A lower bound worked in full for the 2-fluoroallyl radical (C₃H₄F) with its H1–C1–C2–F dihedral at 40°, (3e, 3o)

The model geometry is planar C2v, with these bond lengths in Å: C1–C2, C2–C3 1.38; C2–F 1.34; C1–H1, C3–H4 1.09; C1–H2, C3–H3 1.08. Angles: C3–C2–C1 126°, H1–C1–C2 121°, H2–C1–C2 120°. Dihedral: C3–C2–C1–H1 180°. From there the two halves turn rigidly about C1–C2, until the dihedral H1–C1–C2–F is 40°. H is the Coulomb Hamiltonian of 3 electrons in the 3 natural orbitals of a doublet CASSCF/6-31G solution, with 14 inner orbitals kept full.

Orbitals (main atomic weights):
1: π(C–C); C2 2p 45%, C3 2p 38%
2: nonbonding; C1 2p 71%, C3 2p 27%
3: π*(C–C); C2 2p 49%, C3 2p 35%

With E_pq = Σ_σ a†_pσ a_qσ, and leaving out the constant energy of the nuclei and inner orbitals, H = Σ h_pq E_pq + ½ Σ (pq|rs)(E_pq E_rs − δ_qr E_ps). The integrals below, rounded to whole millihartrees (mEh), define this finite model, whose lower bounds say nothing about the continuum. Those not related to them by permutation symmetry are zero.
h₁₁ = −1106, h₂₂ = −915, h₃₃ = −783, h₁₂ = −11, h₁₃ = 52, h₂₃ = 15
(11|11) = 410, (22|22) = 420, (33|33) = 444, (11|22) = 330, (11|33) = 419, (22|33) = 337
(12|12) = 80, (13|13) = 106, (23|23) = 74
(11|12) = −30, (11|13) = −37, (11|23) = −29, (12|13) = −29, (12|22) = 54, (12|23) = 73, (12|33) = −28, (13|22) = 18, (13|23) = −28, (13|33) = −47, (22|23) = 50, (23|33) = −29

Enclose its lowest doublet energy E by a trial state and a certificate short enough to check.

Energy bounds are rounded outwards (lower ones down, upper ones up), and floors on eigenvalues and the certificate's constant are rounded down. Gaps come from the printed energies.

The determinant Φ with occupations |210⟩ has E₀ = 2h₁₁ + h₂₂ + (11|11) + 2(11|22) − (12|12) = −2137. These orthogonal functions have its spin:
E₃₁²Φ/2, with coupling to Φ (13|13) = 106, lies −2h₁₁ + 2h₃₃ − (11|11) + (33|33) − 2(11|22) + 2(22|33) + (12|12) − (23|23) = 700 above it
E₂₁E₃₂Φ, with squared norm 2 and coupling to Φ −h₁₃ − (11|13) + 2(12|23) − (13|22) = 113
E₂₁E₃₁Φ, with coupling to Φ (12|13) = −29
E₃₁E₃₂Φ, with coupling to Φ (13|23) = −28
On Φ and these, H − E₀ has the lower triangle [0; 106, 700; 113, −96, 818; −29, 36, −58, 544; −28, 39, −72, −73, 641]. The coefficients 1, −0.17, −0.14, 0.05, 0.04 give E ≤ −2137 − 38.5572/1.0722 ≤ −2172.96. Full CI, which is numerically exact, gives E ≤ −2178.905, so the correlation energy E₀ − E is 41.905 mEh.

On 3 electrons, H is a sum over pairs of K = (h + h′)/2 + v, where h and h′ act on the pair's two electrons and v is their repulsion. A doublet has on average 1.5 singlet and 1.5 triplet pairs. Each costs at least K's lowest eigenvalue for its spin (the D condition). The normalized pair 11 has 2×(−1106)/2 + 410 = −696.0, and 12 has (−1106 − 915)/2 + 330 ± 80. Here are K's blocks, as rounded lower triangles, each with a floor on its eigenvalues that was proved by exact elimination.
Singlet 11, 12, 13, 22, 23, 33: [−696.0; −50.2, −600.5; −15.6, −50.5, −419.5; 80.0, 68.6, 103.2, −495.0; −41.0, 117.0, −61.5, 81.3, −438.0; 106.0, −39.6, −29.7, 74.0, −30.4, −339.0] ≥ −777.7
Triplet 12, 13, 23: [−760.5; 7.5, −631.5; 29.0, −5.5, −586.0] ≥ −765.8
So E ≥ −1.5×777.7 − 1.5×765.8 ≥ −2315.3, a gap of 325% of the correlation energy.

Holes give the Q condition. The full shell has the Fock elements F₁₁ = −1106 + 410 + 2×330 − 80 + 2×419 − 106 = 616, F₂₂ = −915 + 420 + 2×330 − 80 + 2×337 − 74 = 685, F₃₃ = −783 + 444 + 2×419 − 106 + 2×337 − 74 = 993, F₁₂ = −15, F₁₃ = −69 and F₂₃ = 7, and the energy tr(h + F) = −510. Its 3 holes have −F for h and the same repulsion, and form 1.5 singlet and 1.5 triplet pairs.
Singlet 11, 12, 13, 22, 23, 33: [−206.0; −31.8, −240.5; −3.5, −61.5, −279.5; 80.0, 87.0, 103.2, −265.0; −41.0, 125.5, −48.5, 65.8, −428.0; 106.0, −39.6, −17.7, 74.0, −46.0, −549.0] ≥ −612.3
Triplet 12, 13, 23: [−400.5; −3.5, −491.5; 20.5, 7.5, −576.0] ≥ −579.1
So E ≥ −510 − 1.5×612.3 − 1.5×579.1 = −2297.1, a gap of 282%.

Subtracting squares first does better. Let γ_pq = ⟨E_pq⟩ and Γ_pq,rs = Σ_στ ⟨a†_pσ a†_qτ a_sτ a_rσ⟩ = Γ_qp,sr = Γ_rs,pq in a real state, so that ⟨H⟩ = Σ h_pq γ_pq + ½ Σ (pr|qs) Γ_pq,rs. ‖B‖² is ⟨B†B⟩ summed over any spin components, and P†_pq = a†_p↑a†_q↓ + a†_q↑a†_p↓ (one term if p = q).
s₁ = ‖P†₂₂ + 0.34P†₁₂ + 0.24P†₁₁ + 0.1P†₂₃‖² = 1.3088 − 0.1732γ₁₁ − 1.1256γ₂₂ − 0.01γ₃₃ − 0.8432γ₁₂ − 0.068γ₁₃ − 0.2γ₂₃ + 0.0288Γ₁₁,₁₁ + 0.1156Γ₁₂,₁₂ + 0.1156Γ₁₂,₂₁ + 0.5Γ₂₂,₂₂ + 0.01Γ₂₃,₂₃ + 0.01Γ₂₃,₃₂ + 0.1632Γ₁₁,₁₂ + 0.24Γ₁₁,₂₂ + 0.048Γ₁₁,₂₃ + 0.68Γ₁₂,₂₂ + 0.068Γ₁₂,₂₃ + 0.068Γ₁₂,₃₂ + 0.2Γ₂₂,₂₃
s₂ = ‖P†₁₂ − 0.4P†₁₁ − 0.28P†₂₂ + 0.26P†₂₃‖² = 2.3736 − 1.16γ₁₁ − 1.146γ₂₂ − 0.0676γ₃₃ + 1.36γ₁₂ − 0.52γ₁₃ + 0.1456γ₂₃ + 0.08Γ₁₁,₁₁ + Γ₁₂,₁₂ + Γ₁₂,₂₁ + 0.0392Γ₂₂,₂₂ + 0.0676Γ₂₃,₂₃ + 0.0676Γ₂₃,₃₂ − 0.8Γ₁₁,₁₂ + 0.112Γ₁₁,₂₂ − 0.208Γ₁₁,₂₃ − 0.56Γ₁₂,₂₂ + 0.52Γ₁₂,₂₃ + 0.52Γ₁₂,₃₂ − 0.1456Γ₂₂,₂₃
s₃ = ‖P†₁₃ − 0.27P†₁₂ − 0.14P†₂₃‖² = 2.185 − 1.0729γ₁₁ − 0.0925γ₂₂ − 1.0196γ₃₃ + 0.28γ₁₂ − 0.0756γ₁₃ + 0.54γ₂₃ + 0.0729Γ₁₂,₁₂ + 0.0729Γ₁₂,₂₁ + Γ₁₃,₁₃ + Γ₁₃,₃₁ + 0.0196Γ₂₃,₂₃ + 0.0196Γ₂₃,₃₂ − 0.54Γ₁₂,₁₃ + 0.0756Γ₁₂,₂₃ − 0.54Γ₁₂,₃₁ + 0.0756Γ₁₂,₃₂ − 0.28Γ₁₃,₂₃ − 0.28Γ₁₃,₃₂
s₄ = ‖P†₁₁ + 0.23P†₃₃ + 0.08P†₁₃ − 0.06P†₂₃‖² = 1.0729 − 1.0064γ₁₁ − 0.0036γ₂₂ − 0.0629γ₃₃ + 0.0096γ₁₂ − 0.1968γ₁₃ + 0.0276γ₂₃ + 0.5Γ₁₁,₁₁ + 0.0064Γ₁₃,₁₃ + 0.0064Γ₁₃,₃₁ + 0.0036Γ₂₃,₂₃ + 0.0036Γ₂₃,₃₂ + 0.02645Γ₃₃,₃₃ + 0.16Γ₁₁,₁₃ − 0.12Γ₁₁,₂₃ + 0.23Γ₁₁,₃₃ − 0.0096Γ₁₃,₂₃ − 0.0096Γ₁₃,₃₂ + 0.0368Γ₁₃,₃₃ − 0.0276Γ₂₃,₃₃

In ⟨H⟩ − 220.3s₁ − 103.8s₂ − 98.4s₃ − 202.3s₄, these coefficients change:
constant: −1.3088×220.3 − 2.3736×103.8 − 2.185×98.4 − 1.0729×202.3 ≥ −966.76
γ₁₁: −1106 + 0.1732×220.3 + 1.16×103.8 + 1.0729×98.4 + 1.0064×202.3 ≈ −638.27
γ₂₂: −915 + 1.1256×220.3 + 1.146×103.8 + 0.0925×98.4 + 0.0036×202.3 ≈ −538.25
γ₃₃: −783 + 0.01×220.3 + 0.0676×103.8 + 1.0196×98.4 + 0.0629×202.3 ≈ −660.73
γ₁₂: −22 + 0.8432×220.3 − 1.36×103.8 − 0.28×98.4 − 0.0096×202.3 ≈ −6.91
γ₁₃: 104 + 0.068×220.3 + 0.52×103.8 + 0.0756×98.4 + 0.1968×202.3 ≈ 220.21
γ₂₃: 30 + 0.2×220.3 − 0.1456×103.8 − 0.54×98.4 − 0.0276×202.3 ≈ 0.23
Γ₁₁,₁₁: 205 − 0.0288×220.3 − 0.08×103.8 − 0.5×202.3 ≈ 89.2
Γ₁₂,₁₂: 330 − 0.1156×220.3 − 103.8 − 0.0729×98.4 ≈ 193.56
Γ₁₂,₂₁: 80 − 0.1156×220.3 − 103.8 − 0.0729×98.4 ≈ −56.44
Γ₁₃,₁₃: 419 − 98.4 − 0.0064×202.3 ≈ 319.31
Γ₁₃,₃₁: 106 − 98.4 − 0.0064×202.3 ≈ 6.31
Γ₂₂,₂₂: 210 − 0.5×220.3 − 0.0392×103.8 ≈ 95.78
Γ₂₃,₂₃: 337 − 0.01×220.3 − 0.0676×103.8 − 0.0196×98.4 − 0.0036×202.3 ≈ 325.12
Γ₂₃,₃₂: 74 − 0.01×220.3 − 0.0676×103.8 − 0.0196×98.4 − 0.0036×202.3 ≈ 62.12
Γ₃₃,₃₃: 222 − 0.02645×202.3 ≈ 216.65
Γ₁₁,₁₂: −60 − 0.1632×220.3 + 0.8×103.8 ≈ −12.91
Γ₁₁,₁₃: −74 − 0.16×202.3 ≈ −106.37
Γ₁₁,₂₂: 80 − 0.24×220.3 − 0.112×103.8 ≈ 15.5
Γ₁₁,₂₃: −58 − 0.048×220.3 + 0.208×103.8 + 0.12×202.3 ≈ −22.71
Γ₁₁,₃₃: 106 − 0.23×202.3 ≈ 59.47
Γ₁₂,₁₃: −58 + 0.54×98.4 ≈ −4.86
Γ₁₂,₂₂: 108 − 0.68×220.3 + 0.56×103.8 ≈ 16.32
Γ₁₂,₂₃: 146 − 0.068×220.3 − 0.52×103.8 − 0.0756×98.4 ≈ 69.6
Γ₁₂,₃₁: −58 + 0.54×98.4 ≈ −4.86
Γ₁₂,₃₂: 36 − 0.068×220.3 − 0.52×103.8 − 0.0756×98.4 ≈ −40.4
Γ₁₃,₂₃: −56 + 0.28×98.4 + 0.0096×202.3 ≈ −26.51
Γ₁₃,₃₂: −56 + 0.28×98.4 + 0.0096×202.3 ≈ −26.51
Γ₁₃,₃₃: −94 − 0.0368×202.3 ≈ −101.44
Γ₂₂,₂₃: 100 − 0.2×220.3 + 0.1456×103.8 ≈ 71.05
Γ₂₃,₃₃: −58 + 0.0276×202.3 ≈ −52.42
Sharing each, unrounded, among its equal moments gives new integrals, and a new K.
Singlet 11, 12, 13, 22, 23, 33: [−459.87; −11.57, −451.14; 2.64, −4.81, −323.89; 15.50, 9.10, 103.24, −346.68; −16.06, 69.66, −28.23, 50.32, −212.24; 59.47, −39.60, 6.12, 74.00, −36.98, −227.43] ≥ −474.46
Triplet 12, 13, 23: [−338.26; 0.06, −336.50; −0.05, −1.73, −336.49] ≥ −338.27
So E ≥ −966.76 − 1.5×474.46 − 1.5×338.27 ≥ −2185.86, a gap of 17%, and with the short trial state −2185.86 ≤ E ≤ −2172.96.

What each square buys, with the weights optimized afresh each time:
square | E ≥ with those up to it | E ≥ with all but it
s₁ | −2281.5 | −2286.8
s₂ | −2220.6 | −2255.9
s₃ | −2203.9 | −2220.5
s₄ | −2185.9 | −2203.9

A semidefinite program over all squares of aa, a†a† and a†a (DQG) certifies −2180.580 (a gap of 4.0%, in 0.02 s). Adding T1 and T2′, the sums of two squares of cubic operators whose three-electron terms cancel, gives −2178.906 (exact but for rounding).